Solvable potentials from below for a well with exponential walls

(a) A particle on the line has H = −d²/dx² + V with V = 4e^(−2x) + (1/2)e^(−x) + 4e^x + 2e^(2x) (ħ²/2m = 1). E₀ < E₁ < … are its levels. Bound the first levels from below, each by its own solvable potential, and enclose the spacing E₁ − E₀.
(b) As in (a), with V = 4e^(−2x) + (1/2)e^(−x) + 9e^x + 2e^(2x).

Bounds are rounded outwards (lower ones down, upper ones up). Percentages and bounds on E₁ − E₀ come from the rounded numbers as printed.

(a) Put y = e^(−x) > 0, so that y′ = −y and V = 4y² + y/2 + 4/y + 2/y².

By the min–max principle, V ≥ V₀ + C everywhere puts each level at least C above the matching level of V₀. The best V₀ can differ for each n.

Level n = 0. The Morse potential V₀ = 4y² − 10y has levels eₙ = −(2 − n)² for n < 2, and a continuum from 0. Since
  y²(V − V₀ − 65/4) = 21y³/2 − 65y²/4 + 4y + 2 = (21/2)y(y − 9/10)² + (53/20)(y − 17/20)² + 683/8000 ≥ 0
min–max gives E₀ ≥ −4 + 65/4 = 49/4.

Level n = 1. The Morse potential V₀ = 4y² − 14y has levels eₙ = −(3 − n)² for n < 3, and a continuum from 0. Since
  y²(V − V₀ − 59/3) = 29y³/2 − 59y²/3 + 4y + 2 = (y − 4/5)²(29y/2 + 13/5) + (14/15)(y − 3/5)² ≥ 0
min–max gives E₁ ≥ −4 + 59/3 = 47/3.

Level n = 2. The Morse potential V₀ = 4y² − 18y has levels eₙ = −(4 − n)² for n < 4, and a continuum from 0. Since
  y²(V − V₀ − 43/2) = 37y³/2 − 43y²/2 + 4y + 2 = (y − 2/3)²(37y/2 + 19/6) + 16/27 ≥ 0
min–max gives E₂ ≥ −4 + 43/2 = 35/2.

Upper bounds. The eigenvalues of H on any two-dimensional subspace, its Ritz values, lie above E₀ and E₁ in turn. Take φ = y⁴ e^(−4y) and the orthogonal χ = (y − 1)φ. Matrix elements are taken as (g, Hh) = ∫(g′h′ + Vgh). Averaging over the normalized φ², ⟨yⁿ⁺¹⟩/⟨yⁿ⟩ = (n + 8)/8, so ⟨1/y²⟩ = 32/21, ⟨1/y⟩ = 8/7, ⟨y⟩ = 1, ⟨y²⟩ = 9/8, ⟨y³⟩ = 45/32 and ⟨y⁴⟩ = 495/256. Then
  (φ, Hφ) = ⟨20y² − 63y/2 + 16 + 4/y + 2/y²⟩ = 45/2 − 63/2 + 16 + 32/7 + 64/21 = 307/21
  (φ, Hχ) = ⟨20y³ − 111y²/2 + 103y/2 − 12 − 2/y − 2/y²⟩ = 225/8 − 999/16 + 103/2 − 12 − 16/7 − 64/21 = −7/48
  (χ, Hχ) = ⟨20y⁴ − 159y³/2 + 116y² − 135y/2 + 10 + 2/y²⟩ = 2475/64 − 7155/64 + 261/2 − 135/2 + 10 + 64/21 = 491/168
  ‖χ‖² = ⟨y² − 2y + 1⟩ = 9/8 − 2 + 1 = 1/8
The Ritz values solve (E − 307/21)(E − 491/21) = 49/288, so E₀ ≤ 19 − √((92/21)² + 49/288) = 19 − √60722/56 < 14.6 and E₁ ≤ 19 + √((92/21)² + 49/288) = 19 + √60722/56 < 23.5.

So 12.2 ≤ E₀ ≤ 14.6 and 15.6 ≤ E₁ ≤ 23.5, which gives 1.0 ≤ E₁ − E₀ ≤ 11.3. Numerically (not certified) the levels are 14.46, 22.74 and 31.74, so the lower bounds 12.2, 15.6 and 17.5 miss by 27%, 86% and 172% of the first spacing.

(b) Put y = e^(−x) > 0, so that y′ = −y and V = 4y² + y/2 + 9/y + 2/y².

Level n = 0. The Morse potential V₀ = 4y² − 10y has levels eₙ = −(2 − n)² for n < 2, and a continuum from 0. Since
  y²(V − V₀ − 171/8) = 21y³/2 − 171y²/8 + 9y + 2 = (21/2)y(y − 11/10)² + (69/40)(y − 247/230)² + 973/92000 ≥ 0
min–max gives E₀ ≥ −4 + 171/8 = 139/8.

Level n = 1. The Morse potential V₀ = 4y² − 14y has levels eₙ = −(3 − n)² for n < 3, and a continuum from 0. Since
  y²(V − V₀ − 25) = 29y³/2 − 25y² + 9y + 2 = (29/2)y(y − 1)² + 4(y − 11/16)² + 7/64 ≥ 0
min–max gives E₁ ≥ −4 + 25 = 21.

Level n = 2. The Morse potential V₀ = 4y² − 18y has levels eₙ = −(4 − n)² for n < 4, and a continuum from 0. Since
  y²(V − V₀ − 1141/40) = 37y³/2 − 1141y²/40 + 9y + 2 = (y − 5/6)²(37y/2 + 277/120) + 343/864 ≥ 0
min–max gives E₂ ≥ −4 + 1141/40 = 981/40.

Upper bounds. Take φ = y⁵ e^(−9y/2) and the orthogonal χ = (y − 10/9)φ. Averaging over the normalized φ², ⟨yⁿ⁺¹⟩/⟨yⁿ⟩ = (n + 10)/9, so ⟨1/y²⟩ = 9/8, ⟨1/y⟩ = 1, ⟨y⟩ = 10/9, ⟨y²⟩ = 110/81, ⟨y³⟩ = 440/243 and ⟨y⁴⟩ = 5720/2187. Then
  (φ, Hφ) = ⟨97y²/4 − 89y/2 + 25 + 9/y + 2/y²⟩ = 5335/162 − 445/9 + 25 + 9 + 9/4 = 6395/324
  (φ, Hχ) = ⟨97y³/4 − 1367y²/18 + 715y/9 − 169/9 − 8/y − 20/(9y²)⟩ = 10670/243 − 75185/729 + 7150/81 − 169/9 − 8 − 5/2 = −337/1458
  (χ, Hχ) = ⟨97y⁴/4 − 1933y³/18 + 14161y²/81 − 9121y/81 + 1042/81 + 20/(3y) + 200/(81y²)⟩ = 138710/2187 − 425260/2187 + 1557710/6561 − 91210/729 + 1042/81 + 20/3 + 25/9 = 23537/6561
  ‖χ‖² = ⟨y² − 20y/9 + 100/81⟩ = 110/81 − 200/81 + 100/81 = 10/81
The Ritz values solve (E − 6395/324)(E − 23537/810) = 113569/262440, so E₀ ≤ 79049/3240 − √((5033/1080)² + 113569/262440) < 19.7 and E₁ ≤ 79049/3240 + √((5033/1080)² + 113569/262440) < 29.2.

So 17.3 ≤ E₀ ≤ 19.7 and 21.0 ≤ E₁ ≤ 29.2, which gives 1.3 ≤ E₁ − E₀ ≤ 11.9. Numerically (not certified) the levels are 19.58, 28.64 and 38.32, so the lower bounds 17.3, 21.0 and 24.5 miss by 25%, 84% and 153% of the first spacing.